Beyond T2 with three-electron density matrices: BeH₃⁻ with Be–H at 1.7 Å, (6e, 7o)

The model geometry is planar D3h, with these bond lengths in Å: each Be–H 1.43. From there Be–H1, Be–H2 and Be–H3 are set to 1.7 Å, the pieces moving rigidly. H is the Coulomb Hamiltonian of 6 electrons in the 7 natural orbitals of a ¹A₁ CASSCF/6-31G solution, with 1 inner orbital (1 a₁) kept full. This finite model is defined by its integrals in double precision, and its lower bounds say nothing about the continuum.

Orbitals (C2v labels; main atomic weights):
1 (a₁): σ(Be–H); H 1s 55%, Be 2s 45%
2 (a₁): σ(Be–H1); H1 1s 56%, H2/H3 1s 28%
3 (b₂): σ(Be–H2, Be–H3); H2/H3 1s 85%, Be 2p 15%
4 (a₁): σ*(Be–H); Be 2s 54%, H 1s 46%
5 (a₁): σ*(Be–H1); Be 2p 83%, H1 1s 10%
6 (b₂): σ*(Be–H2, Be–H3); Be 2p 83%, H2/H3 1s 15%
7 (b₁): Be 2pπ

The determinant Φ with occupations |2220000⟩ lies at −16.2878 hartree. E is H's lowest singlet eigenvalue, in millihartree (mEh) from there, and −E will be called the correlation energy. How much of the gap that the two-electron conditions leave do the four three-electron conditions close, and which of them matter?

Energy bounds are rounded outwards (lower ones down, upper ones up). The gaps and percentages that follow come from the printed numbers.

⟨H⟩ is linear in the one- and two-electron density matrices (the moments), so its minimum under conditions that every state obeys is a lower bound, here certified in interval arithmetic. The minimizing moments are called the optimum. With annihilators a, occupations n = a†a and their total N, ⟨B†B⟩ ≥ 0 for any linear combination B of monomials aa (D), a†a† (Q) or a†a (G). For aaa (T1) or a†aa (T2), the three-electron terms cancel in ⟨B†B + BB†⟩ ≥ 0. The moments are spin-invariant, and obey the sum rules ⟨X(N − 6)⟩ = ⟨XS_z⟩ = 0 for X = 1 or a†a.

Full CI (152 ¹A₁ functions) gives a state Ψ with the leading weights |2220000⟩ 0.953, |1121100⟩ 0.0070, |1211010⟩ 0.0070, |2202000⟩ 0.0038, |2022000⟩ 0.0038, |2111010⟩ 0.0037. Ψ proves E ≤ −50.2267 and is numerically exact, so a lower bound's gap to that is its own slack. With two-electron moments alone:
conditions | E ≥ | gap | gap over −E | seconds
DQG | −56.39 | 6.1633 | 12% | 0.1
DQG+T1 | −51.643 | 1.4163 | 2.8% | 0.3
DQG+T1+T2 | −50.3030 | 0.0763 | 0.15% | 1.1

T1 and T2 each ask only that a sum of two squares be positive. With three-electron moments as further unknowns, each square can be held positive alone: ⟨B†B⟩ ≥ 0 for B of type aaa (D3) and a†a†a† (Q3), which add up to T1, and a†aa (E3) and a†a†a (F3), which add up to T2. The sum rules, now also with X = a†a†aa, tie the 20 electron triples to the 15 pairs. The unknowns grow from 245 to 2,255, and the new conditions are matrices of these sizes, by spatial symmetry.
operators | a₁ | a₂ | b₁ | b₂
D3, Q3, spin 1/2 | 40 | 16 | 20 | 36
D3, Q3, spin 3/2 | 8 | 8 | 7 | 12
E3, F3, spin 1/2 | 124 | 48 | 61 | 110
E3, F3, spin 3/2 | 48 | 24 | 27 | 48

Each line below adds some of them to DQG+T1+T2. An eigenvalue is the least value of a condition's mean square over B with coefficients of norm 1, and the last column has those below −10⁻⁵ of the conditions left out, at the optimum found. That optimum is uncertified. Its three-electron moments do not enter ⟨H⟩ and need not be unique, so one violated inequality can sometimes be mended at no cost, even where the whole condition cannot.
added | E ≥ | gap over −E | share of the DQG+T1+T2 gap closed | seconds | eigenvalues
D3 and Q3 | −50.2990 | 0.14% | 5.2% | 13 | E3 −0.0013, F3 −0.0013
E3 | −50.2521 | 0.051% | 67% | 15 | Q3 −0.00008, F3 −0.00022
F3 | −50.2621 | 0.070% | 54% | 17 | D3 −0.00080, E3 −0.0012
E3 and F3 | −50.2299 | 0.0064% | 96% | 18 | –
all four | −50.2296 | 0.0058% | 96% | 19 | –

With D3 and Q3, the optimum violates E3, for example on orbitals 2 [σ(Be–H1)] and 7 [Be 2pπ]. For B = a†₇↓a₇↑a₂↑, B†B = n₂↑n₇↑(1−n₇↓) = n₂↑n₇↑ − n₂↑n₇↑n₇↓ has the rounded mean 0.00000 in Ψ, but −0.00002 in that optimum. T2 lets this pass, because the optimum's ⟨BB†⟩ is just large enough to make up for it. Imposing this inequality alone gains next to nothing.

With F3, the optimum violates E3, for example on orbitals 4 [σ*(Be–H)], 5 [σ*(Be–H1)] and 7 [Be 2pπ]. Take B₁ = a†₇↑a₅↑a₄↑ and B₂ = a†₅↓a₇↓a₅↑.
rounded mean of | Ψ | optimum
B₁†B₁ = n₄↑n₅↑(1−n₇↑) = n₄↑n₅↑ − n₄↑n₅↑n₇↑ | 0.00027 | 0.00025
B₂†B₂ = n₅↑(1−n₅↓)n₇↓ | 0.00004 | −0.00001
B₁†B₂ = −n₅↑a†₄↑a†₅↓a₇↓a₇↑ | −0.00001 | 0.00042
The last column's −0.00001 for B₂ is already impossible, and the cross term makes it worse. For B = B₁ − B₂, ⟨B†B⟩ = 0.00025 − 0.00001 − 2×0.00042 = −0.00060, against 0.00033 in Ψ. T2 lets this pass, because the optimum's ⟨BB†⟩ is about 0.011, which makes up for it. Imposing this 2×2 block alone gives E ≥ −50.2619, closing 0.6% of the gap of that rung.

The optima can be compared with Ψ. In this selection, n with no arrow counts both spins, and S is an orbital's spin.
rounded mean of | Ψ | all four | DQG+T1+T2 | DQG
n₁ | 1.971 | 1.971 | 1.971 | 1.967
n₂, n₃ | 1.966 | 1.966 | 1.966 | 1.960
n₄ | 0.042 | 0.042 | 0.042 | 0.043
n₅, n₆ | 0.024 | 0.024 | 0.025 | 0.029
n₇ | 0.006 | 0.006 | 0.006 | 0.013
a†₄↑a†₄↓a₂↓a₂↑ | −0.061 | −0.061 | −0.061 | −0.071
a†₅↑a†₅↓a₂↓a₂↑ | −0.061 | −0.061 | −0.061 | −0.068
a†₇↑a†₇↓a₁↓a₁↑ | −0.051 | −0.051 | −0.051 | −0.078
S₄·S₅ | −0.008 | −0.008 | −0.008 | −0.008
S₁·S₂ | −0.006 | −0.006 | −0.006 | −0.002

So −50.2296 ≤ E ≤ −50.2267. The three-electron conditions divide the gap by about 0.0763/0.0029 = 26, for 17 times the run time.